Two-electron density-matrix bounds for HAsB, (7e, 7o)

The model geometry is Cs, with these bond lengths in Å: B–As 1.81; As–H 1.70. Angle: H–As–B 47°. H is the Coulomb Hamiltonian of 7 electrons in the 7 natural orbitals of a ²A′ CASSCF/cc-pVDZ solution, with 16 inner orbitals (12 a′, 4 a″) kept full. This finite model is defined by its integrals in double precision, and its lower bounds say nothing about the continuum.

Orbitals (Cs labels; main atomic weights):
1 (a′): σ(B–As, As–H); As 4p 43%, B 2s 21%, H 1s 15%
2 (a′): in-plane π(B–As); As 4p 44%, B 2p 25%, H 1s 22%
3 (a″): π(B–As); As 4p 66%, B 2p 33%
4 (a′): on B; B 2p 56%, B 2s 35%
5 (a″): π*(B–As); B 2p 66%, As 4p 33%
6 (a′): in-plane π*(B–As); As 4p 59%, B 2p 29%
7 (a′): mixed; H 1s 46%, B 2p 40%

The determinant Φ with occupations |2221000⟩ and unpaired spins up lies at −2259.3089 hartree. E is H's lowest doublet eigenvalue, in millihartree (mEh) from there, and −E will be called the correlation energy. How closely does each positivity condition bound E, and what does it forbid?

Energy bounds are rounded outwards (lower ones down, upper ones up). The gaps and percentages that follow come from the printed numbers, and are rounded down where marked ≥.

⟨H⟩ is linear in the one- and two-electron density matrices (the moments), so its minimum under conditions that every state obeys is a lower bound, here certified in interval arithmetic. The minimizing moments are called the optimum. With annihilators a, occupations n = a†a and their total N, ⟨B†B⟩ ≥ 0 for any linear combination B of monomials aa (D), a†a† (Q) or a†a (G). For aaa (T1) or a†aa (T2), the three-electron terms cancel in ⟨B†B + BB†⟩ ≥ 0. With S_z = S = 1/2, the sum rules are ⟨X(N↑ − 4)⟩ = ⟨X(N↓ − 3)⟩ = ⟨XS₊⟩ = 0 for X = 1 or a†a. They fix 6 ↑↑, 12 ↑↓ and 3 ↓↓ electron pairs, and 3, 12 and 6 hole pairs. The 923 distinct moments fill blocks of these sizes.
operators | A′ | A″
D, Q, ΔS_z = 0 | 29 | 20
D, Q, ΔS_z = ±1 | 11 | 10
G, ΔS_z = 0 | 58 | 40
G, ΔS_z = ±1 | 29 | 20
T1, ΔS_z = ±1/2 | 75 | 72
T1, ΔS_z = ±3/2 | 15 | 20
T2, ΔS_z = ±1/2 | 260 | 230
T2, ΔS_z = ±3/2 | 75 | 72

H couples Φ by V = 90 mEh to a function with occupations |2201200⟩ that lies Δ = 485 above it, so those two alone reach about Δ/2 − √(V² + Δ²/4) = −16. Full CI (404 ²A′ functions) gives a state Ψ with the leading weights |2221000⟩ 0.904, |2201200⟩ 0.021, |2111110⟩ 0.017, |2211100⟩ 0.013, |2021020⟩ 0.0090, |1212100⟩ 0.0042 and occupations 1.972, 1.936, 1.914, 1.006, 0.092, 0.055, 0.024. Ψ proves E ≤ −69.461 and is numerically exact, so a lower bound's gap to that is its own slack. Among cheaper upper bounds, CISD (89 functions) gives −64.6, CISDT (239 functions) gives −67.0 and CISDTQ (361 functions) gives −69.373, with excitations counted by orbital occupations.

In the ladder, Pauli caps each spin orbital at one electron. An eigenvalue is the least value of a condition's mean square over B with coefficients of norm 1, and the last column has those below −10⁻⁵ of the next two conditions, at each optimum.
conditions | E ≥ | gap | gap over −E | seconds | eigenvalues
D | −1459 | 1389.539 | 2000% | 0.3 | Q −2.2, G −8.0
D+Pauli | −1123 | 1053.539 | 1517% | 0.3 | Q −0.97, G −3.6
DQ | −377 | 307.539 | 443% | 0.3 | G −1.2, T1 −0.35
DG | −88.72 | 19.259 | 28% | 0.4 | Q −0.038, T1 −0.038
DQG | −85.22 | 15.759 | 23% | 0.5 | T1 −0.019, T2 −0.025
DQG+T1 | −74.30 | 4.839 | 7.0% | 0.9 | T2 −0.0055
DQG+T2 | −70.060 | 0.599 | 0.86% | 5.6 | –
DQG+T1+T2 | −70.060 | 0.599 | 0.86% | 6.6 | –

D alone lets orbital 2 [in-plane π(B–As)] hold 2.91 electrons, and Pauli closes 24% of the D gap.

The D+Pauli optimum violates Q, for example on orbitals 1 [σ(B–As, As–H)] and 4 [on B]. For B = a†₁↑a†₄↑, B†B = (1−n₁↑)(1−n₄↑) = 1 − n₁↑ − n₄↑ + n₁↑n₄↑ has the rounded mean 0.000 in Ψ, but −0.638 in that optimum. In all, Q closes 71% of the D+Pauli gap. Imposing this inequality alone gives E ≥ −1114, or 1.2% of the gain from Q. All of Q on these 2 orbitals gives E ≥ −1054, or 9.2% of that gain.

The DQ optimum violates G, for example on orbitals 6 [in-plane π*(B–As)] and 7 [mixed]. Take B₁ = a†₆↑a₇↑ and B₂ = a†₆↓a₇↓.
rounded mean of | Ψ | DQ
B₁†B₁ = (1−n₆↑)n₇↑ = n₇↑ − n₆↑n₇↑ | 0.012 | −0.003
B₂†B₂ = (1−n₆↓)n₇↓ = n₇↓ − n₆↓n₇↓ | 0.011 | −0.012
B₁†B₂ = a†₇↑a₆↑a†₆↓a₇↓ = −a†₆↓a†₇↑a₇↓a₆↑ | 0.002 | −0.073
The last column's −0.012 for B₂ is already impossible, and the cross term makes it worse. For B = B₁ + B₂, ⟨B†B⟩ = −0.003 − 0.012 − 2×0.073 = −0.161, against 0.027 in Ψ. In all, G closes 95% of the DQ gap. Imposing this 2×2 block alone gains next to nothing. All of G on these 2 orbitals gives E ≥ −375, or 0.7% of the gain from G.

The DG optimum violates Q, for example on orbitals 1 [σ(B–As, As–H)], 3 [π(B–As)] and 5 [π*(B–As)]. Take B₁ = a†₅↑a†₅↓, B₂ = a†₃↑a†₃↓ and B₃ = a†₁↑a†₁↓.
rounded mean of | Ψ | DG
B₁†B₁ = (1−n₅↑)(1−n₅↓) = 1 − n₅↑ − n₅↓ + n₅↑n₅↓ | 0.935 | 0.931
B₂†B₂ = (1−n₃↑)(1−n₃↓) = 1 − n₃↑ − n₃↓ + n₃↑n₃↓ | 0.024 | 0.021
B₃†B₃ = (1−n₁↑)(1−n₁↓) = 1 − n₁↑ − n₁↓ + n₁↑n₁↓ | 0.005 | 0.010
B₁†B₂ = a₅↓a₅↑a†₃↑a†₃↓ = a†₃↑a†₃↓a₅↓a₅↑ | −0.144 | −0.154
B₁†B₃ = a₅↓a₅↑a†₁↑a†₁↓ = a†₁↑a†₁↓a₅↓a₅↑ | −0.036 | −0.094
B₂†B₃ = a₃↓a₃↑a†₁↑a†₁↓ = a†₁↑a†₁↓a₃↓a₃↑ | 0.007 | 0.000
For B = B₁ + 3B₂ + 3B₃, the last column gives ⟨B†B⟩ = 0.931 + 9×0.021 + 9×0.010 − 6×0.154 − 6×0.094 + 18×0.000 = −0.278, against 0.242 in Ψ. In all, Q closes 18% of the DG gap. Imposing this 3×3 block alone gives E ≥ −88.25, or 13% of the gain from Q. All of Q on these 3 orbitals gives E ≥ −88.20, or 15% of that gain.

The DQG optimum violates T1, for example on orbitals 4 [on B] and 6 [in-plane π*(B–As)]. For B = a₆↓a₄↓a₄↑ (braces are anticommutators), {B†, B} = n₄↑n₄↓n₆↓ + (1−n₄↑)(1−n₄↓)(1−n₆↓) = 1 − n₄↑ − n₄↓ − n₆↓ + n₄↑n₄↓ + n₄↑n₆↓ + n₄↓n₆↓ has the mean 0.003 in Ψ, but −0.005 in that optimum. In all, T1 closes 69% of the DQG gap. Imposing this inequality alone gives E ≥ −85.17, or 0.5% of the gain from T1. All of T1 on these 2 orbitals gives E ≥ −85.17, or 0.5% of that gain.

The DQG optimum violates T2, for example on orbitals 2 [in-plane π(B–As)], 3 [π(B–As)], 4 [on B], 5 [π*(B–As)] and 6 [in-plane π*(B–As)]. Take B₁ = a†₅↓a₄↑a₂↑ and B₂ = a†₃↓a₆↑a₄↑.
rounded mean of | Ψ | DQG
{B₁†, B₁} = n₂↑n₄↑(1−n₅↓) + (1−n₂↑)(1−n₄↑)n₅↓ = n₅↓ + n₂↑n₄↑ − n₂↑n₅↓ − n₄↑n₅↓ | 0.926 | 0.929
{B₂†, B₂} = (1−n₃↓)n₄↑n₆↑ + n₃↓(1−n₄↑)(1−n₆↑) | 0.009 | 0.005
{B₁†, B₂} = −[n₄↑ + (1−n₄↑)]a†₂↑a†₃↓a₆↑a₅↓ = −a†₂↑a†₃↓a₆↑a₅↓ | −0.069 | −0.096
In the last column the cross term's size exceeds the Cauchy–Schwarz limit √(0.929×0.005) = 0.068. For B = B₁ + 7B₂, ⟨B†B + BB†⟩ = 0.929 + 49×0.005 − 14×0.096 = −0.170, against 0.401 in Ψ. In all, T2 closes 96% of the DQG gap. Imposing this 2×2 block alone gives E ≥ −85.19, or 0.2% of the gain from T2. All of T2 on these 5 orbitals gives E ≥ −83.46, or 12% of that gain.

The DQG+T1 optimum violates T2, for example on orbitals 1 [σ(B–As, As–H)], 2 [in-plane π(B–As)], 3 [π(B–As)], 4 [on B] and 5 [π*(B–As)]. Take B₁ = a†₄↑a₅↓a₄↓, B₂ = a†₁↑a₅↓a₄↓, B₃ = a†₅↑a₅↓a₃↓ and B₄ = a†₂↑a₃↓a₂↓, with {B₁†, B₄} = {B₂†, B₄} = 0.
rounded mean of | Ψ | DQG+T1
{B₁†, B₁} = (1−n₄↑)n₄↓n₅↓ + n₄↑(1−n₄↓)(1−n₅↓) = n₄↑ − n₄↑n₄↓ − n₄↑n₅↓ + n₄↓n₅↓ | 0.94079 | 0.93168
{B₂†, B₂} = (1−n₁↑)n₄↓n₅↓ + n₁↑(1−n₄↓)(1−n₅↓) | 0.93547 | 0.92852
{B₃†, B₃} = n₃↓(1−n₅↑)n₅↓ + (1−n₃↓)n₅↑(1−n₅↓) | 0.01240 | 0.01261
{B₄†, B₄} = (1−n₂↑)n₂↓n₃↓ + n₂↑(1−n₂↓)(1−n₃↓) | 0.01092 | 0.00859
{B₁†, B₂} = −[n₄↓n₅↓ − (1−n₄↓)(1−n₅↓)]a†₁↑a₄↑ = (1 − n₄↓ − n₅↓)a†₁↑a₄↑ | −0.00073 | 0.00071
{B₁†, B₃} = −[n₅↓ + (1−n₅↓)]a†₄↓a†₅↑a₄↑a₃↓ = −a†₄↓a†₅↑a₄↑a₃↓ | −0.09099 | −0.09577
{B₂†, B₃} = [n₅↓ + (1−n₅↓)]a†₄↓a†₅↑a₃↓a₁↑ = a†₄↓a†₅↑a₃↓a₁↑ | −0.02369 | −0.03006
{B₃†, B₄} = −[n₃↓ + (1−n₃↓)]a†₂↑a†₅↓a₅↑a₂↓ = −a†₂↑a†₅↓a₅↑a₂↓ | −0.00277 | −0.00462
For B = 3B₁ + B₂ + 26B₃ + 13B₄, the last column gives ⟨B†B + BB†⟩ = 9×0.93168 + 0.92852 + 676×0.01261 + 169×0.00859 + 6×0.00071 − 156×0.09577 − 52×0.03006 − 676×0.00462 = −0.33239, against 2.32724 in Ψ. In all, T2 closes 88% of the DQG+T1 gap. Imposing this 4×4 block alone gains next to nothing. All of T2 on these 5 orbitals gives E ≥ −74.21, or 2.1% of the gain from T2.

The optima's moments, here and above, are uncertified. In this selection, n with no arrow counts both spins, and S is an orbital's spin.
rounded mean of | Ψ | DQG+T1+T2 | DQG+T1 | DQG | DQ
n₁ | 1.972 | 1.971 | 1.968 | 1.958 | 1.631
n₂ | 1.936 | 1.934 | 1.929 | 1.926 | 1.557
n₃ | 1.914 | 1.912 | 1.901 | 1.886 | 1.510
n₄ | 1.006 | 1.007 | 1.008 | 1.010 | 0.922
n₅ | 0.092 | 0.094 | 0.100 | 0.107 | 0.478
n₆ | 0.055 | 0.057 | 0.068 | 0.074 | 0.602
n₇ | 0.024 | 0.025 | 0.027 | 0.039 | 0.300
a†₅↑a†₅↓a₃↓a₃↑ | −0.144 | −0.144 | −0.149 | −0.152 | −0.318
a†₆↑a†₆↓a₂↓a₂↑ | −0.097 | −0.098 | −0.104 | −0.108 | −0.190
a†₇↑a†₇↓a₂↓a₂↑ | −0.063 | −0.064 | −0.069 | −0.080 | −0.191
S₃·S₅ | −0.010 | −0.010 | −0.010 | −0.009 | 0.027
S₂·S₆ | −0.010 | −0.009 | −0.009 | −0.009 | −0.006

So −70.060 ≤ E ≤ −69.461. CISD provably holds at least 64.6/85.22 ≥ 75.8% of the correlation energy by DQG, and 64.6/70.060 ≥ 92.2% by DQG+T1+T2.